Width of the second band of the optical superlattice −2 cos 2x + 5 cos 4x − 4 cos 6x + 5 cos 8x

An atom on the infinite line has H = −d²/dx² + V with V = −2 cos 2x + 5 cos 4x − 4 cos 6x + 5 cos 8x, of period π, in recoil units. Bound the width of band 2, counting the lowest as 1.

Bounds are rounded outwards (lower ones down, upper ones up). Percentages, and bounds on the width for this V, come from the printed numbers.

V is even, so by Floquet theory gap n lies between the levels aₙ and bₙ that grow out of cos nx and sin nx. Band 2 runs from max(a₁, b₁) to min(a₂, b₂), and bounding all four as below shows that these are b₁ and b₂. Subdividing the period proves V ≥ v = −8.27, against −16 from the amplitudes alone.

b₁ is the lowest level among sin x, sin 3x, sin 5x, …, where
V sin x = sin x − 3.5 sin 3x + 4.5 sin 5x − 4.5 sin 7x + 2.5 sin 9x
V sin 3x = −3.5 sin x + 2 sin 3x − 3.5 sin 5x + 2.5 sin 7x − 2 sin 9x + 2.5 sin 11x
V sin 5x = 4.5 sin x − 3.5 sin 3x − sin 7x + 2.5 sin 9x − 2 sin 11x + 2.5 sin 13x
V sin 7x = −4.5 sin x + 2.5 sin 3x − sin 5x − sin 9x + 2.5 sin 11x − 2 sin 13x + 2.5 sin 15x
Twice the mean of f(H − E)g, for f and g up to sin 7x, is the matrix

  [2 − E, −3.5, 4.5, −4.5]
  [−3.5, 11 − E, −3.5, 2.5]
  [4.5, −3.5, 25 − E, −1]
  [−4.5, 2.5, −1, 49 − E]

At E = 0.12 its pivots in Gaussian elimination (exact in sign) are 1.88, 4.36, 8.66 and −0.652. As one is negative, min–max gives b₁ < 0.12. On the omitted waves H − E ≥ q² + v − E, where q ≥ 9 is the wave number. So the Schur complement is at least the matrix minus Σ uuᵀ/(q² + v − E), with u each wave's column of couplings. For the lower bound take E = 0.07:

omitted | u | denominator
sin 9x | (2.5, −2, 2.5, −1) | 81 − 8.27 − 0.07 = 72.66
sin 11x | (0, 2.5, −2, 2.5) | 121 − 8.27 − 0.07 = 112.66
sin 13x | (0, 0, 2.5, −2) | 169 − 8.27 − 0.07 = 160.66
sin 15x | (0, 0, 0, 2.5) | 225 − 8.27 − 0.07 = 216.66

The entries that change are
(1, 1): 1.93 − 6.25/72.66 ≈ 1.84398
(1, 2): −3.5 + 5/72.66 ≈ −3.43119
(1, 3): 4.5 − 6.25/72.66 ≈ 4.41398
(1, 4): −4.5 + 2.5/72.66 ≈ −4.46559
(2, 2): 10.93 − 4/72.66 − 6.25/112.66 ≈ 10.81947
(2, 3): −3.5 + 5/72.66 + 5/112.66 ≈ −3.38681
(2, 4): 2.5 − 2/72.66 − 6.25/112.66 ≈ 2.41700
(3, 3): 24.93 − 6.25/72.66 − 4/112.66 − 6.25/160.66 ≈ 24.76958
(3, 4): −1 + 2.5/72.66 + 5/112.66 + 5/160.66 ≈ −0.89009
(4, 4): 48.93 − 1/72.66 − 6.25/112.66 − 4/160.66 − 6.25/216.66 ≈ 48.80702

The pivots become 1.84, 4.43, 8.95 and 0.801. As none is negative, b₁ ≥ 0.07.

b₂ is the lowest level among sin 2x, sin 4x, sin 6x, …, where
V sin 2x = −2.5 sin 2x + sin 4x − 2 sin 8x + 2.5 sin 10x
V sin 4x = sin 2x − 2.5 sin 4x − sin 6x + 2.5 sin 8x − 2 sin 10x + 2.5 sin 12x
V sin 6x = −sin 4x − sin 8x + 2.5 sin 10x − 2 sin 12x + 2.5 sin 14x
V sin 8x = −2 sin 2x + 2.5 sin 4x − sin 6x − sin 10x + 2.5 sin 12x − 2 sin 14x + 2.5 sin 16x
Up to sin 8x the matrix is

  [1.5 − E, 1, 0, −2]
  [1, 13.5 − E, −1, 2.5]
  [0, −1, 36 − E, −1]
  [−2, 2.5, −1, 64 − E]

At E = 1.34 its pivots are 0.160, 5.91, 34.5 and −0.480. As one is negative, b₂ < 1.34. For the lower bound take E = 1.26:

omitted | u | denominator
sin 10x | (2.5, −2, 2.5, −1) | 100 − 8.27 − 1.26 = 90.47
sin 12x | (0, 2.5, −2, 2.5) | 144 − 8.27 − 1.26 = 134.47
sin 14x | (0, 0, 2.5, −2) | 196 − 8.27 − 1.26 = 186.47
sin 16x | (0, 0, 0, 2.5) | 256 − 8.27 − 1.26 = 246.47

The entries that change are
(1, 1): 0.24 − 6.25/90.47 ≈ 0.17092
(1, 2): 1 + 5/90.47 ≈ 1.05527
(1, 3): 0 − 6.25/90.47 ≈ −0.06908
(1, 4): −2 + 2.5/90.47 ≈ −1.97237
(2, 2): 12.24 − 4/90.47 − 6.25/134.47 ≈ 12.14931
(2, 3): −1 + 5/90.47 + 5/134.47 ≈ −0.90755
(2, 4): 2.5 − 2/90.47 − 6.25/134.47 ≈ 2.43141
(3, 3): 34.74 − 6.25/90.47 − 4/134.47 − 6.25/186.47 ≈ 34.60765
(3, 4): −1 + 2.5/90.47 + 5/134.47 + 5/186.47 ≈ −0.90837
(4, 4): 62.74 − 1/90.47 − 6.25/134.47 − 4/186.47 − 6.25/246.47 ≈ 62.63566

The pivots become 0.171, 5.63, 34.5 and 1.99. As none is negative, b₂ ≥ 1.26.

So 1.14 ≤ b₂ − b₁ ≤ 1.27. With other numbers of waves in each sector:

waves | b₁ | b₂ | uncertainty/width | time
1 | [−3.0, 2.1] | [1.20, 1.51] | 454% | 6 ms
2 | [−0.3, 0.8] | [1.24, 1.42] | 107% | 2 ms
3 | [0.02, 0.38] | [1.24, 1.42] | 45% | 5 ms
4 | [0.074, 0.117] | [1.262, 1.340] | 10% | 12 ms
5 | [0.076, 0.090] | [1.26886, 1.26917] | 1.2% | 3 ms
6 | [0.0775, 0.0795] | [1.26887, 1.26907] | 0.18% | 2 ms
7 | [0.07765, 0.07784] | [1.268876, 1.268974] | 0.024% | 3 ms
8 | [0.0776618, 0.0776663] | [1.268879, 1.268894] | 0.0016% | 3 ms
9 | [0.0776619, 0.0776649] | [1.26887984, 1.26887988] | 0.00026% | 9 ms

The width therefore lies in [1.19121494, 1.19121798], about 40% of the free value 4 − 1.

A band's Wannier function is centred on x = 0 if its two edges have the same parity, and on π/2 otherwise (Kohn, Zak). Certified with up to 24 waves, and rounded outwards:

band | bottom | top | centre
1 | a₀ ≥ −1.02 | a₁ ≤ −0.41 | 0
2 | b₁ ≥ 0.07 | b₂ ≤ 1.27 | 0
3 | a₂ ≥ 5.03 | a₃ ≤ 6.92 | 0
4 | b₃ ≥ 10.41 | b₄ ≤ 13.37 | 0

Changing one amplitude:

amplitude of cos 8x | width of band 2
−5 | [0.865, 0.866]
0 | [1.04, 1.05]
2.5 | [1.12, 1.13]
5 | [1.19, 1.20]
10 | [1.29, 1.30]
15 | [1.34, 1.35]